Ground state of a quantum graph with one independent loop and six Dirichlet ends

The wires are AB, AC, AG, BD, BE, CF, DG, FI, GH, IJ, JK, KL, CO, DO, FO, IO, JO, KO of length 1. On each, the Hamiltonian is −d²/dx². At an end marked O, ψ = 0. At the vertices A to L, ψ is continuous and its outgoing slopes add up to zero. Bound the lowest level λ₁.

Bounds are rounded outwards (lower ones down, upper ones up), and the tabulated energies are rounded up. Gaps come from the printed bounds.

The total length is 18, and cutting BE, GH or KL would isolate a part from O, so rearrangement onto an interval with one free end gives λ₁ ≥ π²/1296 ≥ 0.00761.

The torsion function w solves −w″ = 1. Its vertex values, named after the vertices, obey Σ(own − neighbour's)/ℓ = Σℓ/2, summed over a vertex's wires, of lengths ℓ:

6A − 2B − 2C − 2G = 3
−2A + 6B − 2D − 2E = 3
−2A + 6C − 2F = 3
−2B + 6D − 2G = 3
−2B + 2E = 1
−2C + 6F − 2I = 3
−2A − 2D + 6G − 2H = 3
−2G + 2H = 1
−2F + 6I − 2J = 3
−2I + 6J − 2K = 3
−2J + 6K − 2L = 3
−2K + 2L = 1

So (A, B, C, D, E, F, G, H, I, J, K, L) = (2201, 2397, 1212, 1797, 2596, 838, 2397, 2596, 705, 680, 738, 937)/398.

wire | ℓ | w, with x from the first end | maximum | ∫w | ∫w²
AB | 1 | 2201/398 + 395x/398 − x²/2 | 6.023 at x = 395/398 | 5.860 | 34.36
AC | 1 | 2201/398 − 395x/199 − x²/2 | 5.530 at A | 4.371 | 19.62
AG | 1 | 2201/398 + 395x/398 − x²/2 | 6.023 at x = 395/398 | 5.860 | 34.36
BD | 1 | 2397/398 − 401x/398 − x²/2 | 6.023 at B | 5.352 | 28.84
BE | 1 | 2397/398 + x − x²/2 | 6.523 at E | 6.356 | 40.42
CF | 1 | 606/199 − 175x/398 − x²/2 | 3.045 at C | 2.659 | 7.14
DG | 1 | 1797/398 + 799x/398 − x²/2 | 6.023 at G | 5.352 | 28.84
FI | 1 | 419/199 + 33x/199 − x²/2 | 2.119 at x = 33/199 | 2.022 | 4.10
GH | 1 | 2397/398 + x − x²/2 | 6.523 at H | 6.356 | 40.42
IJ | 1 | 705/398 + 87x/199 − x²/2 | 1.867 at x = 87/199 | 1.823 | 3.33
JK | 1 | 340/199 + 257x/398 − x²/2 | 1.917 at x = 257/398 | 1.865 | 3.48
KL | 1 | 369/199 + x − x²/2 | 2.354 at L | 2.188 | 4.81
CO | 1 | 606/199 − 1013x/398 − x²/2 | 3.045 at C | 1.606 | 3.35
DO | 1 | 1797/398 − 799x/199 − x²/2 | 4.515 at D | 2.341 | 7.18
FO | 1 | 419/199 − 639x/398 − x²/2 | 2.106 at F | 1.136 | 1.66
IO | 1 | 705/398 − 253x/199 − x²/2 | 1.771 at I | 0.969 | 1.20
JO | 1 | 340/199 − 481x/398 − x²/2 | 1.709 at J | 0.938 | 1.12
KO | 1 | 369/199 − 539x/398 − x²/2 | 1.854 at K | 1.010 | 1.31

For a positive function, the least value of −w″/w is a lower bound (Barta), so λ₁ ≥ 1/max w ≥ 0.1533. As a trial state, w gives λ₁ ≤ ∫w/∫w² ≈ 58.06/265.5, at most 0.2187.

A bound on λ₂ comes from the trace of the Green function. Between vertices it is the inverse R of the conductance matrix, and 398R has the lower triangle

A: 356
B: 267 449
C: 136 102 204
D: 178 233 68 288
E: 267 449 102 233 847
F: 52 39 78 26 39 182
G: 267 250 102 233 250 39 449
H: 267 250 102 233 250 39 449 847
I: 20 15 30 10 15 70 15 15 180
J: 8 6 12 4 6 28 6 6 72 188
K: 4 3 6 2 3 14 3 3 36 94 246
L: 4 3 6 2 3 14 3 3 36 94 246 644

Setting ψ = 0 at all vertices lowers no level, and reduces Σ1/λₙ by T = Σℓ(Rᵤᵤ + Rᵤᵥ + Rᵥᵥ)/3 = (1072 + 696 + 1072 + 970 + 1745 + 464 + 970 + 432 + 1745 + 440 + 528 + 1136 + 204 + 288 + 182 + 180 + 188 + 246)/1194 = 2093/199. It leaves the lowest levels π² and π². So 1/λ₁ ≤ T + 1/π², or λ₁ ≥ 0.09417, and 1/λ₂ ≤ T + 2/π² − 1/0.2187, or λ₂ ≥ 0.162. That fails to clear 0.2187.

Grounding one more vertex (ψ = 0 there) gives a lowest level of at most λ₂. The new torsion function peaks at 19/8 for A, 3.169 for B, 5 for C, 2.870 for D, 4.597 for E, 85/14 for F, 3.169 for G, 4.597 for H, 51/8 for I, 304/47 for J, 13/2 for K and 6.512 for L. With A grounded it has B = 15/8, C = 83/89, D = 7/4, E = 19/8, F = 231/178, G = 15/8, H = 19/8, I = 130/89, J = 141/89, K = 319/178, L = 204/89 and peaks at E and at H, so Barta gives λ₂ ≥ 0.421.

With more digits, the energy of w is 58.063/265.54 ≈ 0.21866, and its variance is 18/265.54 − 0.21866² ≈ 0.019974. Temple's bound is 0.21866 − 0.019974/(0.421 − 0.21866), so λ₁ ≥ 0.1199, no better than Barta's 0.1533. Each further step solves −v″ = w and replaces w by v. The table gives its energy and variance, and Temple's bound both with λ₂ ≥ 0.421 and with λ₂ ≥ 0.623, which an exact count of levels proves.

step | upper | variance | lower, with 0.421 | with 0.623 | smaller gap/upper | time so far
1 | 0.2187 | 0.019974 | 0.1199 | 0.1692 | 23% | <1 ms
2 | 0.1937 | 0.001095 | 0.1888 | 0.1911 | 1.3% | 3 ms
3 | 0.19151 | 9.7×10⁻⁵ | 0.19108 | 0.19128 | 0.12% | 5 ms
4 | 0.19130682 | 8.92×10⁻⁶ | 0.191267 | 0.191286 | 0.011% | 8 ms